Extended Bose–Hubbard model on the face-centred cubic lattice at filling 1/3

Each site of the infinite face-centred cubic lattice holds any number of bosons, n = b†b. A site has 12 neighbours.
H = −Σ_⟨ij⟩ K_ij + ¼ Σ_⟨ij⟩ n_i n_j + Σ u_i, with K_ij = b_i†b_j + h.c. and u = 6n(n − 1).
Bound e, the lowest energy per site at mean density ⟨n⟩ = 1/3.

Bounds and percentage ranges are rounded outwards (lower ends down, upper ends up). Gaps and other percentages come from the printed numbers.

Anderson's bound writes H as a sum of overlapping cluster Hamiltonians h, each at least its lowest level. A chemical potential handles the density: replacing u by v = u + 12n shifts e by 4. Each h conserves N = Σ n, so small N can be diagonalized (levels at or near the minimum are rounded down, to certified floors). For the tail of large N, h is bounded by a sum of one-site floors, since ±K_ij ≤ n_i + n_j, and n_i n_j ≥ 0.
A bond has h = −K₁₂ + ¼n₁n₂ + (1/12)(v₁ + v₂). On |1, 1⟩, |2, 0⟩ (symmetrized) it is [9/4, −2; −2, 3]. For N = 0…2 the lowest levels are 0, −0.0001, 0.59. For whole n the floor is 0.5n² − 0.5n ≥ 0 on each end, so h ≥ 0 for all N. So e ≥ −4 + 6 × (−0.0001) ≥ −4.001.

For the star of bonds around a site, let h be 0.53u + 4.32n at the centre, plus the mean of 0.47u + 4.08n − 6K + 1.5n n_centre over its 12 neighbours. For N = 0…7 the lowest levels are 0, −0.308, −0.513, −0.638, −0.6964, −0.6963, −0.643, −0.539, and none is below −0.389 from there to N = 22. For whole n the floor is 3.18n² − 4.86n ≥ 0.3n − 1.98 on the centre and 0.235n² − 0.395n ≥ 0.3n − 0.46 on each of 12 tips, so h ≥ 0.3N − 7.5, which is at least −0.6 from N = 23 on. The stars add up to H with u replaced by u + 8.4n, so e ≥ −2.8 − 0.6964 ≥ −3.497.

Trial states bound e from above. The best Gutzwiller product of one-site states that was found has probabilities P(0), P(1), … ≈ 0.693, 0.282, 0.024, 0.001, <0.001, … with |⟨b⟩| = 0.57. From its unrounded amplitudes, on-site energy 0.324, neighbours' interaction 0.167 and hopping −3.862 give e ≤ −3.371. Products of clusters of 2 sites, holding 1/12 of the bonds, give −3.373. Those of 3 sites, holding 1/6 of the bonds, give −3.374. Those of 4 sites, holding 1/4 of the bonds, give −3.376.

In the table, a cluster's bonds first have equal weights within a class, each with its share of its ends. Then each u, n, K_ij and n_i n_j gets its own weight. The chemical potential is optimized for every entry. Sectors up to the listed N are certified one by one, on symmetric states, which hold the lowest level by Perron–Frobenius. A 4-clique is four mutually bonded sites, and also counts as two triangles on one bond. Gaps from the reweighted bounds to −3.376 are relative to T = 3.86, the size of the hopping energy in the cluster product.
clusters | sites | N ≤ | states in the largest sector | e ≥ (equal) | e ≥ (reweighted) | gap | seconds
bonds | 2 | 24 | 13 | −4.001 | −4.001 | 16% | 0.05
triangles | 3 | 4 | 4 | −4.001 | −4.001 | 16% | 0.02
4-cliques | 4 | 5 | 6 | −3.738 | −3.738 | 9.4% | 0.02
two triangles on one bond | 4, 4, 4 | 5 | 20 | −3.742 | −3.738 | 9.4% | 0.4
stars | 13 | 28 | 16008 | −3.499 | −3.497 | 3.1% | 6

Once averaged over the lattice's symmetries, a state has the same ⟨n⟩, ⟨u⟩ and ⟨K⟩ throughout each class, and reweighting exploits that. The optimum of the equally weighted stars has these uncertified averages:
part | averages | its best share of the class's u or K
α: 1 site of degree 12 | ⟨n⟩ = 0.35, ⟨u⟩ = 0.288 | 0.53
β: 12 sites of degree 1 | ⟨n⟩ = 0.32, ⟨u⟩ = 0.237 | 0.47
12 bonds α–β | ⟨K⟩ = 0.65 | 1.00
After reweighting, ⟨u⟩ = 0.264 to 0.265 on sites and ⟨K⟩ = 0.65 on bonds. Leaving the weights of n or of u unoptimized gives −3.498 or −3.497. With all weights free, also making equivalent sites agree on every P(n) up to n = 4 adds nothing visible. At the reweighted optimum (−3.497) the 13-site cluster has N = 4 and 5 with weights 0.67 and 0.33, and P(n) ≈ 0.688, 0.291, 0.021, <0.001, … on a site of degree 12, against 0.693, 0.282, 0.024, 0.001, <0.001, … in the cluster product. Thus −3.497 ≤ e ≤ −3.376, and the Gutzwiller bound is too high by 0.12% to 3.3% of T.

With the hopping scaled by s, using reweighted 4-cliques:
s | e ≥ | Gutzwiller e ≤ | its largest |⟨b⟩|
1/4 | −0.814 | −0.595 | 0.53
1/2 | −1.772 | −1.479 | 0.55
3/4 | −2.751 | −2.413 | 0.56
5/4 | −4.729 | −4.342 | 0.57
3/2 | −5.723 | −5.320 | 0.57
2 | −7.715 | −7.290 | 0.57
As e is concave in s, the true hopping energy at s = 1 is at least (−7.715 + 3.376)/1 = −4.339 and at most (−3.376 + 0.814)/0.75 = −3.416.